Local energies of the spin-3/2 Ising comb with a field along x

Each cell n ∈ ℤ has spins aₙ and bₙ of length 3/2 (ħ = 1), and

H = Σₙ [aᶻₙaᶻₙ₊₁ + 0.25 aᶻₙbᶻₙ − 2.25 (aˣₙ + bˣₙ)].

Bound the ground-state energy per cell, e, by Barta's inequality with Jastrow functions.

Bounds are rounded outwards (lower ones down, upper ones and ⟨H⟩ up). Gaps come from the printed bounds.

No off-diagonal element in the z basis is positive. The ground state is then nonnegative, so for any ψ > 0, e is an average of the local energy Hψ/ψ per cell over configurations, and at least its minimum. For spins of length s and z component m, put ψ = φ Π √binomial(2s, s + m). A step from m to m ± 1 then contributes s ∓ m in place of a square root. A pattern lists the sites in the order a₁, b₁, a₂, … and repeats. Single and double arrows are m = ±½ and ±3/2.

For φ = 1 the local energy is −3.9375 on ⇑⇑, −4.3125 on ⇑↑, −4.6875 on ⇑↓, −5.0625 on ⇑⇓, −6.5625 on ↑↓, −6.6875 on ↑⇓ and −9.5625 on ⇑⇓⇓⇑, and a search of all patterns finds nothing lower than −9.5625.

For φ = Πₙ u^((aᶻₙ)²) v^((bᶻₙ)²), lowering aᶻₙ multiplies φ by u^(−2aᶻₙ + 1); lowering bᶻₙ, by v^(−2bᶻₙ + 1) (with the values before the move).

pattern | local energy | at u = 13/10, v = 16/15
⇑⇑ | 2.8125 − 3.375(u⁻² + v⁻²) | −2.1509
⇑↑ | 0.1875 − 3.375u⁻² − 1.125v² | −3.0895
⇑↓ | −0.1875 − 3.375u⁻² − 1.125v² | −3.4645
⇑⇓ | 1.6875 − 3.375(u⁻² + v⁻²) | −3.2759
⇑↓⇓↑ | −4.6875 − 3.375u⁻² − 1.125v² | −7.9645
⇑⇓⇓⇑ | −2.8125 − 3.375(u⁻² + v⁻²) | −7.7759
↑↓↓↑ | −4.8125 − 1.125(v² + u²) | −7.99375

Each piece of the local energy depends on at most three consecutive spins, so a configuration is a path through overlapping words, and the lowest is a cycle. The table shows a few, including the lowest from a search of them all, the pattern ↑↓↓↑, so e ≥ −7.99375.

A matrix-product state of bond dimension 32 gives e ≤ −6.960. Each row below optimizes one factor for every product of z components of its type and of even degree. Distances count places in the order above. The factors printed above were simplified, so a row of the same type can do better. A gap is the distance to −6.960 as a fraction of |e| ≈ 6.960.

products | factors | e ≥ | gap | some lowest patterns | ⟨H⟩ in ψ | time
one site | 2 | −7.925 | 14% | ⇑↓⇓↑, ⇑⇓⇓⇑, ↑↓↓↑ | −6.477 | 0.01 s
pairs, distance ≤ 1 | 4 | −7.729 | 11% | ⇑↑⇓↓, ⇑↓⇓↑, ↑↓↓↑ | −6.524 | 0.01 s
pairs, distance ≤ 2 | 6 | −7.169 | 3.0% | ⇑⇑⇓⇓, ⇑↑⇓↓, ⇑↓↓↑ | −6.920 | 0.04 s
pairs, distance ≤ 3 | 8 | −7.163 | 2.9% | ⇑⇑⇓↓, ⇑↑↓⇑, ⇑↑⇓↓ | not computed | 0.3 s
degree ≤ 4, distance ≤ 1 | 10 | −7.719 | 11% | ⇑⇑⇓⇓, ⇑↑⇓↓, ⇑↓⇓↑ | −6.523 | 0.09 s
degree ≤ 4, distance ≤ 2 | 24 | −7.103 | 2.1% | ↑↑, ↑↓, ↓↓ | −6.930 | 2 s

So local energies and that state give −7.103 ≤ e ≤ −6.960. The lower bound comes from the optimized factors of the row “degree ≤ 4, distance ≤ 2”, by a separate certificate that is not printed. For comparison, locally translation-invariant density matrices on three spins give e ≥ −7.100 (0.04 s). Altogether, with those density matrices, −7.100 ≤ e ≤ −6.960.